A renormalized lower bound for the spin-½ XX chain

Each site n ∈ ℤ has a spin Sₙ of length ½ (ħ = 1), and

H = Σₙ [SˣₙSˣₙ₊₁ + SʸₙSʸₙ₊₁].

Bound the ground-state energy per site, e, by consistent marginals that a matrix-product tensor compresses.

Bounds are rounded outwards (lower ones down, upper ones up). Gaps come from the printed numbers.

Turning every second spin by π about y makes the summand −SˣₙSˣₙ₊₁ + SʸₙSʸₙ₊₁, and all below is in that frame. Take the matrix-product state with A(↑) = [[4, −2], [−2, −1]] and A(↓) = [[4, 2], [2, −1]]. On the entries 11, 12, 22 of a symmetric M, its transfer map M → ΣAMAᵀ is [[32, 0, 8], [0, 0, 0], [8, 0, 2]], with leading eigenvalue 34. Contracting with the fixed point [[0.800, 0], [0, 0.200]] (shown rounded) on both sides gives ⟨SˣₙSˣₙ₊₁⟩ = 0.1946 and ⟨SʸₙSʸₙ₊₁⟩ = −0.1176, so e ≤ −0.3122. Bond dimension χ = 48 gives e ≤ −0.3183. The best product state found has −0.2500, which puts the correlation energy at about 0.0683. Gaps to −0.3183, in brackets below, are fractions of that.

Minimizing the energy over density matrices of a window whose left and right marginals agree gives e ≥ −0.50001 on 2 sites (266%), −0.354 on 3 (52%), −0.354 on 4 (52%), −0.334 on 5 (23%), −0.334 on 6 (23%), −0.3267 on 7 (12%) and −0.3267 on 8 (12%), the last in 14 s.

Beyond six sites, keep only ω = (1⊗W⊗1)ρ(1⊗W⊗1)ᵀ, of side 4χ², where W sends the inner spins to the product of their matrices: ↑↑ → [[20, −6], [−6, 5]], ↑↓ → [[12, 10], [−10, −3]], ↓↑ → [[12, −10], [10, −3]], ↓↓ → [[20, 6], [6, 5]], and so on. If R and L multiply in one more spin's matrix on the right and on the left, the next length's ω′ ⪰ 0 has tr_right ω′ = (1⊗R)ω(1⊗R)ᵀ and tr_left ω′ = (L⊗1)ω(L⊗1)ᵀ. The state is also averaged over the rotation by π about z and the rotation by π about x, which the six-site ρ must respect. The true state meets all these conditions whatever the tensor, so each entry below is a lower bound on e. A column ends when it stalls, closes the gap or reaches a preset length.

sites | side of ρ | the tensor above | a χ = 3 tensor with energy −0.3163 | a χ = 4 tensor with energy −0.3174
8 | 256 | −0.3267 (12%), 0.2 s | −0.3267 (12%), 0.6 s | −0.3267 (12%), 3 s
12 | 4096 | −0.3236 (7.8%), 0.4 s | −0.3221 (5.6%), 2 s | −0.3220 (5.4%), 16 s
16 | 65536 | −0.3231 (7.0%), 0.5 s | −0.3208 (3.7%), 3 s | −0.3205 (3.2%), 28 s
24 | 2²⁴ | −0.32301 (6.9%), 0.9 s | −0.3201 (2.6%), 5 s | −0.3195 (1.8%), 54 s
32 | 2³² | not run | −0.3199 (2.3%), 8 s | not run

Compression leaves a gap of 0.0012 at best in this table, 7.0 times smaller than the 0.0084 of eight full sites. A random χ = 2 tensor gives −0.3239 (8.2%) on 12 sites. Altogether −0.3195 ≤ e ≤ −0.3183. The lower bound comes from the table's entry for 24 sites and χ = 4, and the upper from the state with χ = 48, by separate certificates that are not printed.

uncertified mean, in the turned frame | optimum on 24 sites, χ = 4 | a trial state of large χ
SˣₙSˣₙ₊₁ | 0.1599 | 0.1597
SʸₙSʸₙ₊₁ | −0.1595 | −0.1586